Counting the bound states of the well sech(r)

In the continuum in three dimensions, H = −∇² + V(r) (ħ = 1, mass ½), with V(r) = −30 sech(r). For E = 0, −5 and −11, limit the number N(ℓ) of levels below E with angular momentum ℓ, and the total Σ(2ℓ + 1)N(ℓ).

Limits and their constants are rounded outwards to the digits shown (lower ones down, upper ones up), before being turned into whole counts. The tables' limits and the percentages come from the printed numbers.

In t = ln r, N(ℓ) counts the levels of −d²/dt² − q below −λ², where λ = ℓ + ½ and q = r²(E − V). At E = 0, q = 30r² sech(r), which peaks at r ≈ 2.1. As q ≤ 31.94 ≤ 6.5², only ℓ ≤ 5 can count (Hardy). Each nodal interval needs its own share of ∫q₊^p dt, where q₊ = max(q, 0) (Bargmann for p = 1, otherwise Glaser–Martin–Grosse–Thirring):
∫q₊ dt ≈ 54.958, times 1/2, gives N ≤ 27.48/λ
∫q₊² dt ≈ 1217.1, times 3/16, gives N ≤ 228.3/λ³
∫q₊⁴ dt ≈ 870660, times 945/8192, gives N ≤ 100500/λ⁷
∫√q₊ dt ≈ 14.362, times 2/π, gives N ≤ 9.15, as V is monotonic (Calogero–Cohn)
Solvable wells in t, with y ∝ r^b, give both limits. Morse's c + A(2y − y²) has ⌈(√A − √(λ² − c))/|b| − ½⌉ levels. Pöschl and Teller's c + Ay/(1 + y)² has ⌈(√(A + b²/4) − 2√(λ² − c))/b − ½⌉ levels. A negative count means none. Interval arithmetic proves:
(a) Aimed at ℓ = 4, y = √(r/2.1) allows q ≥ −98.41 + 130(2y − y²), so N ≥ ⌈22.303 − 2√(λ² + 98.41)⌉.
(b) Aimed at ℓ = 0, y = (r/1.8)² allows q ≥ −5.24 + 136y/(1 + y)², so N ≥ ⌈5.352 − √(λ² + 5.24)⌉.
(c) Aimed at ℓ = 4, y = (r/2)^(5/2) allows q ≤ 5.77 + 108y/(1 + y)², so N ≤ ⌈3.687 − 4√(λ² − 5.77)/5⌉ for λ² > 5.77.
(d) Aimed at ℓ = 0, y = (r/2)² allows q ≤ 132y/(1 + y)², so N ≤ ⌈5.267 − λ⌉.
The table has the three integral limits that depend on λ, which are to be rounded down, and the lettered ones, which are to be rounded up. Then come the range that all the limits prove, Calogero and Cohn's included, and the true N from a validated node count.
ℓ | p=1 | p=2 | p=4 | (a) | (b) | (c) | (d) | proved | N
0 | 54.96 | 1830 | 12900000 | 2.43 | 3.008 | none | 4.77 | 4–5 | 4
1 | 18.4 | 67.7 | 5890 | 2.23 | 2.61 | none | 3.77 | 3–4 | 4
2 | 10.992 | 14.7 | 165 | 1.84 | 1.96 | 3.14 | 2.77 | 2–3 | 3
3 | 7.86 | 5.33 | 15.7 | 1.26 | 1.16 | 1.66 | 1.77 | 2 | 2
4 | 6.11 | 2.51 | 2.69 | 0.51 | 0.30 | 0.65 | 0.77 | 1 | 1
5 | 4.997 | 1.38 | 0.67 | −0.39 | −0.61 | −0.27 | −0.23 | 0 | 0
The total, 54, is bracketed by 4 + 9 + 10 + 14 + 9 = 46 and 5 + 12 + 15 + 14 + 9 = 55. For ℓ ≤ 5, Bargmann alone allows 305, and all the integrals 134. Numerically, as λ rises from ½, N drops at λ ≈ 1.61, 2.86, 4.03 and 5.13. These have Σλ ≈ 13.63 and Σλ³ ≈ 228.0, which are 50% and 99.9% of their Lieb–Thirring limits, 27.48 and 228.3.

At E = −5, q = 30r² sech(r) − 5r², which peaks at r ≈ 1.4 and vanishes at 2.48. As q ≤ 17.55 ≤ 4.5², only ℓ ≤ 3 can count. The integrals are about 22.129, 269.62, 58444.7 and 7.8681, so N ≤ 11.07/λ, 50.56/λ³, 6742/λ⁷ and 5.01.
(a) Aimed at ℓ = 2, y = r/1.4 allows q ≥ −13.34 + 30(2y − y²), so N ≥ ⌈4.977 − √(λ² + 13.34)⌉.
(b) Aimed at ℓ = 0, y = (r/1.5)^(3/2) allows q ≥ −0.78 + 17(2y − y²), so N ≥ ⌈2.248 − 2√(λ² + 0.78)/3⌉.
(c) Aimed at ℓ = 2, y = (r/1.3)³ allows q ≤ 1.94 + 68y/(1 + y)², so N ≤ ⌈2.294 − 2√(λ² − 1.94)/3⌉ for λ² > 1.94.
(d) Aimed at ℓ = 0, y = (r/1.2)^(5/2) allows q ≤ 0.12 + 80y/(1 + y)², so N ≤ ⌈3.113 − 4√(λ² − 0.12)/5⌉.
ℓ | p=1 | p=2 | p=4 | (a) | (b) | (c) | (d) | proved | N
0 | 22.2 | 405 | 863000 | 1.29 | 1.57 | none | 2.83 | 2–3 | 2
1 | 7.38 | 14.99 | 395 | 1.02 | 1.08 | 1.93 | 1.95 | 2 | 2
2 | 4.43 | 3.24 | 11.1 | 0.55 | 0.48 | 0.91 | 1.14 | 1 | 1
3 | 3.17 | 1.18 | 1.05 | −0.09 | −0.16 | 0.16 | 0.33 | 0–1 | 0
The total, 13, is bracketed by 2 + 6 + 5 = 13 and 3 + 6 + 5 + 7 = 21.

At E = −11, q = 30r² sech(r) − 11r², which peaks at r ≈ 1.1 and vanishes at 1.66. As q ≤ 8.5 ≤ 3.5², only ℓ ≤ 2 can count. The integrals are about 9.7246, 56.474, 2841.1 and 5.0750, so N ≤ 4.863/λ, 10.59/λ³, 327.8/λ⁷ and 3.24.
(a) Aimed at ℓ = 0, y = r^(3/2) allows q ≥ −0.75 + 7.7(2y − y²), so N ≥ ⌈1.349 − 2√(λ² + 0.75)/3⌉.
(b) Aimed at ℓ = 2, y = r³ allows q ≤ 0.94 + 30.8y/(1 + y)², so N ≤ ⌈1.417 − 2√(λ² − 0.94)/3⌉ for λ² > 0.94.
(c) Aimed at ℓ = 0, y = (r/0.83)³ allows q ≤ 0.17 + 44y/(1 + y)², so N ≤ ⌈1.767 − 2√(λ² − 0.17)/3⌉.
ℓ | p=1 | p=2 | p=4 | (a) | (b) | (c) | proved | N
0 | 9.73 | 84.8 | 42000 | 0.68 | none | 1.58 | 1–2 | 1
1 | 3.25 | 3.14 | 19.2 | 0.19 | 0.66 | 0.81 | 1 | 1
2 | 1.95 | 0.68 | 0.54 | −0.42 | −0.11 | 0.13 | 0 | 0
The total, 4, is bracketed by 1 + 3 = 4 and 2 + 3 = 5.